Concavity in a coupling for the quantum Fredrickson–Andersen model on an open chain of three sites

The bonds ⟨ij⟩ are 1–2, 2–3. Each site is 0 or 1 (excited, at energy δ), and at least one is excited. A site flips with amplitude −g times its number of excited neighbours. Bound the lowest eigenvalue E(δ) over the whole range given, and at its midpoint the ground-state mean O of dH/dδ, which is the number of excited sites.
  (a) g = 1; 10 ≤ δ ≤ 14
  (b) g = 1 on site 2 and 2 elsewhere; −1 ≤ δ ≤ 5
  (c) g = 3; 5 ≤ δ ≤ 11
  (d) g = 2; 2 ≤ δ ≤ 4

Bounds are rounded outwards (lower ones down, upper ones up). Percentages come from the rounded numbers as printed.

(a) No off-diagonal element is positive, so by Perron–Frobenius some ground state is nonnegative and has every symmetry. Up to the site permutation (1 3), the amplitudes (with their weights) are ψ₁ on 100 (2), ψ₂ on 010 (1), ψ₃ on 110 (2), ψ₄ on 101 (1), ψ₅ on 111 (1). The weight w counts the configurations that share an amplitude. H is symmetric for the squared norm Σ wψ², and ⟨H⟩ = Σ wψ(Hψ)/Σ wψ². On the amplitudes, H acts as
  (Hψ)₁ = δψ₁ − ψ₃
  (Hψ)₂ = δψ₂ − 2ψ₃
  (Hψ)₃ = −ψ₁ − ψ₂ + 2δψ₃ − ψ₅
  (Hψ)₄ = 2δψ₄ − 2ψ₅
  (Hψ)₅ = −2ψ₃ − 2ψ₄ + 3δψ₅

For any positive ψ, the lowest level is a weighted average of the entry-by-entry ratios Hψ/ψ, as the overlap of ψ with that nonnegative ground state shows. So the least ratio is a lower bound (Barta). Barta's bound at the two ends:
  at δ = 10, ψ = (27, 54, 8, 1, 1) gives Hψ = (262, 524, 78, 18, 12) and E ≥ 262/27 ≥ 9.70
  at δ = 14, ψ = (28, 56, 6, 1, 1) gives Hψ = (386, 772, 83, 26, 28) and E ≥ 193/14 ≥ 13.78
A minimum of linear functions is concave, so in between E lies above the chord through these bounds: E ≥ −0.5 + 1.02δ.

The trial state (4, 8, 1, 0, 0) gives
  E ≤ [−8 − 16 − 24 + (32 + 64 + 4)δ]/(32 + 64 + 2) = (−48 + 100δ)/98,
so 11.740 ≤ E(12) ≤ 11.76. The midpoint's ground state is a trial state at both ends, so E(midpoint ± s) ≤ E(midpoint) ± sO. Thus (13.78 − 11.76)/2 ≤ O ≤ (11.76 − 9.7)/2, or 1.010 ≤ O ≤ 1.030. Numerically (uncertified) E(12) ≈ 11.753 and O ≈ 1.020, so the range is 2.0% of |O|.

(b) Now
  (Hψ)₁ = δψ₁ − ψ₃
  (Hψ)₂ = δψ₂ − 4ψ₃
  (Hψ)₃ = −ψ₁ − 2ψ₂ + 2δψ₃ − 2ψ₅
  (Hψ)₄ = 2δψ₄ − 2ψ₅
  (Hψ)₅ = −4ψ₃ − 2ψ₄ + 3δψ₅

Barta's bound at the two ends:
  at δ = −1, ψ = (7, 28, 39, 26, 58) gives Hψ = (−46, −184, −257, −168, −382) and E ≥ −257/39 ≥ −6.59
  at δ = 5, ψ = (11, 41, 16, 2, 6) gives Hψ = (39, 141, 55, 8, 22) and E ≥ 55/16 ≥ 3.43
The chord gives E ≥ −4.92 + 1.67δ.

The trial state (4, 15, 10, 3, 7) gives
  E ≤ [−80 − 600 − 960 − 42 − 322 + (32 + 225 + 400 + 18 + 147)δ]/(32 + 225 + 200 + 9 + 49) = (−2004 + 822δ)/515,
so −1.580 ≤ E(2) ≤ −0.69. The ends then give (3.43 + 0.69)/3 ≤ O ≤ (−0.69 + 6.59)/3, or 1.373 ≤ O ≤ 1.967. Numerically E(2) ≈ −0.700 and O ≈ 1.601, so the range is 37% of |O|.

(c) Now
  (Hψ)₁ = δψ₁ − 3ψ₃
  (Hψ)₂ = δψ₂ − 6ψ₃
  (Hψ)₃ = −3ψ₁ − 3ψ₂ + 2δψ₃ − 3ψ₅
  (Hψ)₄ = 2δψ₄ − 6ψ₅
  (Hψ)₅ = −6ψ₃ − 6ψ₄ + 3δψ₅

Barta's bound at the two ends:
  at δ = 5, ψ = (17, 34, 22, 10, 14) gives Hψ = (19, 38, 25, 16, 18) and E ≥ 19/17 ≥ 1.11
  at δ = 11, ψ = (19, 38, 14, 2, 4) gives Hψ = (167, 334, 125, 20, 36) and E ≥ 167/19 ≥ 8.78
The chord gives E ≥ −5.28 + 1.278δ, with its left end kept and its slope rounded down.

The trial state (5, 11, 5, 1, 2) gives
  E ≤ [−150 − 330 − 540 − 12 − 72 + (50 + 121 + 100 + 2 + 12)δ]/(50 + 121 + 50 + 1 + 4) = (−1104 + 285δ)/226,
so 4.944 ≤ E(8) ≤ 5.21. The ends then give (8.78 − 5.21)/3 ≤ O ≤ (5.21 − 1.11)/3, or 1.190 ≤ O ≤ 1.367. Numerically E(8) ≈ 5.199 and O ≈ 1.259, so the range is 14% of |O|.

(d) Now
  (Hψ)₁ = δψ₁ − 2ψ₃
  (Hψ)₂ = δψ₂ − 4ψ₃
  (Hψ)₃ = −2ψ₁ − 2ψ₂ + 2δψ₃ − 2ψ₅
  (Hψ)₄ = 2δψ₄ − 4ψ₅
  (Hψ)₅ = −4ψ₃ − 4ψ₄ + 3δψ₅

Barta's bound at the two ends:
  at δ = 2, ψ = (29, 58, 49, 34, 45) gives Hψ = (−40, −80, −68, −44, −62) and E ≥ −68/49 ≥ −1.39
  at δ = 4, ψ = (24, 47, 27, 9, 14) gives Hψ = (42, 80, 46, 16, 24) and E ≥ 80/47 ≥ 1.70
The chord gives E ≥ −4.48 + 1.545δ.

The trial state (7, 13, 9, 4, 6) gives
  E ≤ [−252 − 468 − 936 − 96 − 312 + (98 + 169 + 324 + 32 + 108)δ]/(98 + 169 + 162 + 16 + 36) = (−2064 + 731δ)/481,
so 0.155 ≤ E(3) ≤ 0.27. The ends then give (1.7 − 0.27) ≤ O ≤ (0.27 + 1.39), or 1.430 ≤ O ≤ 1.660. Numerically E(3) ≈ 0.266 and O ≈ 1.531, so the range is 15% of |O|.